Quantum free energy of scalar vibrations on the bilayer kagome lattice at T = 1/4

The infinite bilayer kagome lattice has sites A to F in each cell (r₁,r₂). The bonds are A–B, A–C, A–C(−1,0), A–E, A–E(0,−1), B–D, B–D(−1,0), B–F, B–F(0,−1), C–D, C–E, C–E(1,−1), D–F, D–F(1,−1), E–F and their translates, where a bare letter means cell 0. Each site has one displacement u, with mass 2 on A and 1 on B, C, D, E, F. Bonds have energy ½κ(u − u′)², with κ = 1 on every bond. With ħ and Boltzmann's constant 1, bound W, the excess of the quantum over the classical free energy per mode.

Bounds are rounded outwards (lower ones down, upper ones up), and the gaps between them come from the printed numbers.

W is the mean of g = T ln(sinh y/y), y = 2√x, over the eigenvalues x = ω² of D, the matrix of force constants with each row divided by the mass of its site. As a sum of T ln(1 + x/ν²) over Matsubara frequencies ν, g(x) has derivatives of alternating sign. The largest absolute row sum of D is 10, so x ≤ 10.

Site A has five springs to mass 1, so Dᵢᵢ = 5/2 and (D²)ᵢᵢ = (5/2)² + 5×1/2 = 35/4.
Site B has one spring to mass 2 and four springs to mass 1, so Dᵢᵢ = 5 and (D²)ᵢᵢ = 5² + 1/2 + 4×1 = 59/2.
Each of the two sites C and E has two springs to mass 2 and three springs to mass 1, so Dᵢᵢ = 5 and (D²)ᵢᵢ = 5² + 2×1/2 + 3×1 = 29.
Each of the two sites D and F has five springs to mass 1, so Dᵢᵢ = 5 and (D²)ᵢᵢ = 5² + 5×1 = 30.

For k = 0, 1, …, the moments mₖ = ⟨xᵏ⟩ begin 1, 55/12, 625/24, 7831/48, 34603/32, 1428055/192, 20168353/384, 290444951/768. The means of (10 − x)xᵏ begin 65/12, 475/24, 4669/48, 52811/96, 648125/192, 8392747/384.

A Gauss, Radau or Lobatto rule replaces the spectrum by a few weighted nodes with the same moments up to order K, fixing none, one or both ends of x's range as nodes. The others are the roots of a polynomial that is orthogonal under the weight which vanishes at those ends. The rule integrates a Hermite interpolant of g, whose remainder has one sign, so rules with a node at 0 give lower bounds and the others upper bounds.
K = 1: Lobatto gives (13/24) g(0) + (11/24) g(10), so W ≥ 0.433.
   Gauss gives g(55/12), so W ≤ 0.534.
K = 2: Radau gives (29/150) g(0) + (121/150) g(125/22), so W ≥ 0.506.
   Radau gives (169/198) g(95/26) + (29/198) g(10) ≈ 0.382 + 0.139, so W ≤ 0.521.
K = 3: Lobatto gives 0.1390 g(0) + 0.7919 g(4669/950) + (334/4831) g(10) ≈ 0 + 0.44570 + 0.06545, so W ≥ 0.5111.
   Gauss, from the roots of 1450x² − 12611x + 20040, gives 0.4480 g(2.093) + 0.5520 g(6.605) ≈ 0.1271 + 0.3878, so W ≤ 0.5149.
K = 4: Radau, from the roots of 5010x² − 50945x + 111127, gives 0.07287 g(0) + 0.4976 g(3.169) + 0.42950 g(6.9999) ≈ 0 + 0.198608 + 0.314845, so W ≥ 0.51345.
   Radau, from the roots of 38930x² − 303735x + 410708, gives 0.365418 g(1.74044) + 0.609004 g(6.06164) + 0.025578 g(10) ≈ 0.088617 + 0.401447 + 0.024216, so W ≤ 0.51428.
K = 5: Lobatto, from the roots of 821416x² − 7660602x + 14818369, gives 0.05770 g(0) + 0.432560 g(2.73848) + 0.497787 g(6.58762) + 0.011955 g(10) ≈ 0 + 0.153379 + 0.348992 + 0.011318, so W ≥ 0.51368.
   Gauss, from the roots of 388696x³ − 5008882x² + 17809129x − 14599672, gives 0.2251744 g(1.1696) + 0.4612044 g(4.37274) + 0.3136212 g(7.344) ≈ 0.038563 + 0.237289 + 0.238094, so W ≤ 0.51395.
K = 6: Radau, from the roots of 14599672x³ − 210356944x² + 894871168x − 1041238213, gives 0.03449270 g(0) + 0.2846381 g(1.900917) + 0.4259507 g(4.992556) + 0.2549185 g(7.514860) ≈ 0 + 0.074431 + 0.242622 + 0.196790, so W ≥ 0.513843.
   Radau, from the roots of 34199612x³ − 411932244x² + 1342426643x − 980967378, gives 0.192509 g(1.02655) + 0.428168 g(3.95695) + 0.374929 g(7.06144) + 0.004394 g(10) ≈ 0.029331 + 0.203812 + 0.276607 + 0.004160, so W ≤ 0.513910.

Gaps are relative to the last row's midpoint, W ≈ 0.514, and K = 9 is skipped.
K | W ≥ | W ≤ | gap/W
6 | 0.513843 | 0.513910 | 0.013%
7 | 0.513858 | 0.513879 | 0.0041%
8 | 0.5138696 | 0.5138755 | 0.0011%
10 | 0.51387185 | 0.51387243 | 0.00011%
11 | 0.51387199 | 0.51387219 | 3.9×10⁻⁵%
These rules and 20 exact moments took 0.2 s. The Wigner–Kirkwood series begins 55/72 − 125/216 + 7831/8505 − 34603/18900 ≈ −0.7249, with growing terms from the second on. Over a range of T, K = 8 gives:
T | W ≥ | W ≤
1 | 0.182730 | 0.182731
1/2 | 0.329095 | 0.329096
1/4 | 0.513869 | 0.513876
1/8 | 0.68450 | 0.68470
1/16 | 0.81198 | 0.81285

Doubling the mass of every E changes the moments to 1, 25/6, 89/4, 3205/24, 41027/48, …, and K = 11 then gives 0.47532476 ≤ W′ ≤ 0.47532491. The reduced isotopic partition-function ratio r per E has ln r = 6(W − W′)/T, so 0.9251299 ≤ ln r ≤ 0.9251384, where Bigeleisen and Mayer's first-order formula gives 1.67.